Second-order bounds on the quadrupole moment Θ_xx of PH₂⁺

PH₂⁺ lies in the yz plane, with z pointing from P along the bisector of its two equal bonds. It has P–H = 1.44 Å and ∠HPH = 92°. Ĥ is the Coulomb Hamiltonian of 6 electrons (10 more are frozen) in 6 orbitals: 4a₁² 2b₂² 5a₁² of Hartree–Fock (RHF) in cc-pVDZ, and the 3 virtual combinations closest to the STO-3G space. Its rounded integrals define a finite-basis problem, not the continuum one. Energies are in Eh, with totals counted from E(RHF) = −341.529 Eh. The Fock levels are 4a₁ −1.135 (71% on P), 2b₂ −0.821 (53% on H), 5a₁ −0.727 (82% on P), 2b₁ −0.247 (100% on P), 3b₂ 0.070 (53% on P) and 6a₁ 0.160 (53% on H). Percentages are uncertified weights of orbitals on sets of like atoms and, below, of vectors in excitations i → a of the RHF determinant (only the largest are listed).

ψ is the lowest of 56 ¹A₁ states (in C₂v), and A is the quadrupole moment Θ_xx, ½Σq(3x² − r²) over all charges q, about the centre of nuclear charge (in ea₀²). Operators are projected on these states. Enclose ⟨A⟩ in ψ with a width quadratic in the error of the trial states φ: the normalized Møller–Plesset wavefunctions through a given order. A sharp floor under the second level may be used. Bounds are rounded outwards. Widths are taken from the printed bounds; other table entries, intermediate steps and diagnostics use unrounded values.

As exceptions, shares of the width and ratios quoted in the text come from the printed numbers. The bound s on the sine of φ's angle to ψ is rounded up.

The one-electron matrix of A has the rounded eigenvalues −1.59, −0.2, 0.71, 0.93, 3.59, 3.78, and the nuclei and frozen electrons add −6.74. Filling the unrounded ones from either end with 3 pairs gives A₋ = −8.9 ≤ A ≤ A₊ = 9.9. The second ¹A₁ level (90% 5a₁² → 2b₁²), rounded down, is β = 0.265. A verified Cholesky factorization of Ĥ − β plus a rank-one term proves that only ψ lies below it (this step needs the whole matrix, and is not timed below). Let E and a be the means in φ, r = (Ĥ − E)φ, σ = ‖r‖ and f = (A − a)φ. By Temple and Eckart, the sine of φ's angle to ψ is at most s = σ/√(σ² + (β − E)²).

For x ⊥ φ, subtracting [Ĥ, |x⟩⟨φ| − |φ⟩⟨x|] from A leaves ⟨A⟩ unchanged since ψ is an eigenstate (the hypervirial theorem). In φ, the mean becomes a′ = a − 2⟨r, x⟩ and the spread ρ = ‖f − Kx‖, where K is Ĥ − E projected off φ. Splitting ψ along and across φ then puts ⟨A⟩ between a′ ∓ 2sρ + s²(A∓ − a′ ∓ 2σ‖x‖), and solving Kx ≈ f removes the term linear in s.

Order 4 has E = −0.0464 and σ = 0.01042, so s = 0.01042/√(0.01042² + 0.3114²) ≈ 0.0335. It has a = 1.4315, ‖f‖ = 2.865 and ⟨r, f⟩ = 0.00272. On f, K has mean 0.82308 and root mean square 0.84097, so the best multiple is x = (0.82308/0.84097²) f = 1.16 f, with ρ = 2.865×√(1 − (0.82308/0.84097)²) ≈ 0.588. With x minimizing ρ among m vectors f, Kf, …:
m | ms | ρ | ‖x‖ | a′ | 2sρ | lower | upper
0 | – | 2.86 | 0 | 1.4315 | 0.192 | 1.22 | 1.64
1 | 0.6 | 0.588 | 3.33 | 1.4251 | 0.0393 | 1.374 | 1.474
2 | 2 | 0.242 | 3.61 | 1.4224 | 0.0161 | 1.394 | 1.449
4 | 3 | 0.0771 | 3.72 | 1.4205 | 0.00516 | 1.403 | 1.436
8 | 4 | 0.00398 | 3.76 | 1.4188 | 0.000266 | 1.406 | 1.429
16 | 6 | 2.07×10⁻⁶ | 3.76 | 1.4188 | 1.38×10⁻⁷ | 1.407 | 1.429

At m = 8 the bounds are 1.4188 − 0.000266 − 0.00112×(10.32 + 0.078) and 1.4188 + 0.000266 + 0.00112×(8.48 + 0.078). The two terms in ρ are then 2.3% of the width, against 91% at m = 0. The last x is 45% 2b₂ → 3b₂, 27% 4a₁ → 6a₁ and 13% 5a₁ → 6a₁, and its largest contributions to a′ − a are −0.0086 (5a₁² → 2b₁²), 0.0026 (5a₁ → 6a₁) and −0.0019 (4a₁ → 6a₁).

Diagonalization gives 1.41782, from which these errors are counted. Each row uses the first m within 15% of its best width, and the last column divides its width by 0.0552, the distance from RHF's 1.4730 to the uncertified true 1.4178 (A₋ or A₊ marks a bound no better than that):
φ | dimension | σ | s | error of a | of the last a′ | width at m = 0 | m used | lower | upper | relative width
RHF | 1 | 0.230 | 0.656 | 0.055 | 0.064 | 18 | 2 | −5 | 7 | 220
order 1 | 20 | 0.0873 | 0.277 | 0.046 | 0.021 | 4.8 | 4 | 0.5 | 2.2 | 31
order 2 | 52 | 0.0400 | 0.129 | 0.033 | 0.0072 | 1.9 | 4 | 1.23 | 1.59 | 6.5
order 3 | 56 | 0.0200 | 0.0641 | 0.022 | 0.0026 | 0.83 | 8 | 1.376 | 1.457 | 1.5
order 4 | 56 | 0.0104 | 0.0335 | 0.014 | 0.00099 | 0.42 | 8 | 1.406 | 1.429 | 0.42
order 6 | 56 | 0.00317 | 0.0102 | 0.0051 | 0.00016 | 0.13 | 8 | 1.4168 | 1.4190 | 0.040
order 8 | 56 | 0.00114 | 0.00365 | 0.0019 | 3.0×10⁻⁵ | 0.043 | 16 | 1.41771 | 1.41797 | 0.0047

From order 1 to order 8, s falls 76-fold, the plain width 110-fold and the corrected one 6500-fold. The RHF value, 1.473021, is first excluded by order 3, and order 8 proves that correlation in this space lowers ⟨A⟩ by 0.05505 to 0.05532 ea₀². ⟨A⟩ is positive, as order 1 is the first to prove. Of the uncertified shift, −0.0552, changes of occupation (chiefly 2b₂ −0.028, 5a₁ −0.043, 2b₁ +0.040, 3b₂ +0.030 and 6a₁ +0.024) supply −0.0708. The other 0.0156 is off-diagonal, A_pq times the density matrix, with its largest terms from 5a₁–6a₁ (2×0.836×0.0238 ≈ 0.040), 4a₁–6a₁ (2×1.52×(−0.0109) ≈ −0.033) and 4a₁–5a₁ (2×0.664×0.00927 ≈ 0.012).

Changing ∠HPH from 92°, with new orbitals, order 8 gives:
∠HPH | RHF | range | s | m | ρ | a′ | lower | upper
120° | 1.382 | [−9.4, 10.5] | 0.0077 | 16 | 4.8×10⁻⁶ | 1.3434 | 1.3427 | 1.3439
140° | 1.265 | [−9.6, 10.9] | 0.017 | 16 | 5.9×10⁻⁶ | 1.2515 | 1.2484 | 1.2542
160° | 1.071 | [−9.7, 11.4] | 0.044 | 16 | 5.0×10⁻⁵ | 1.081 | 1.060 | 1.102

So ⟨A⟩ falls at each step from 92° to 160°.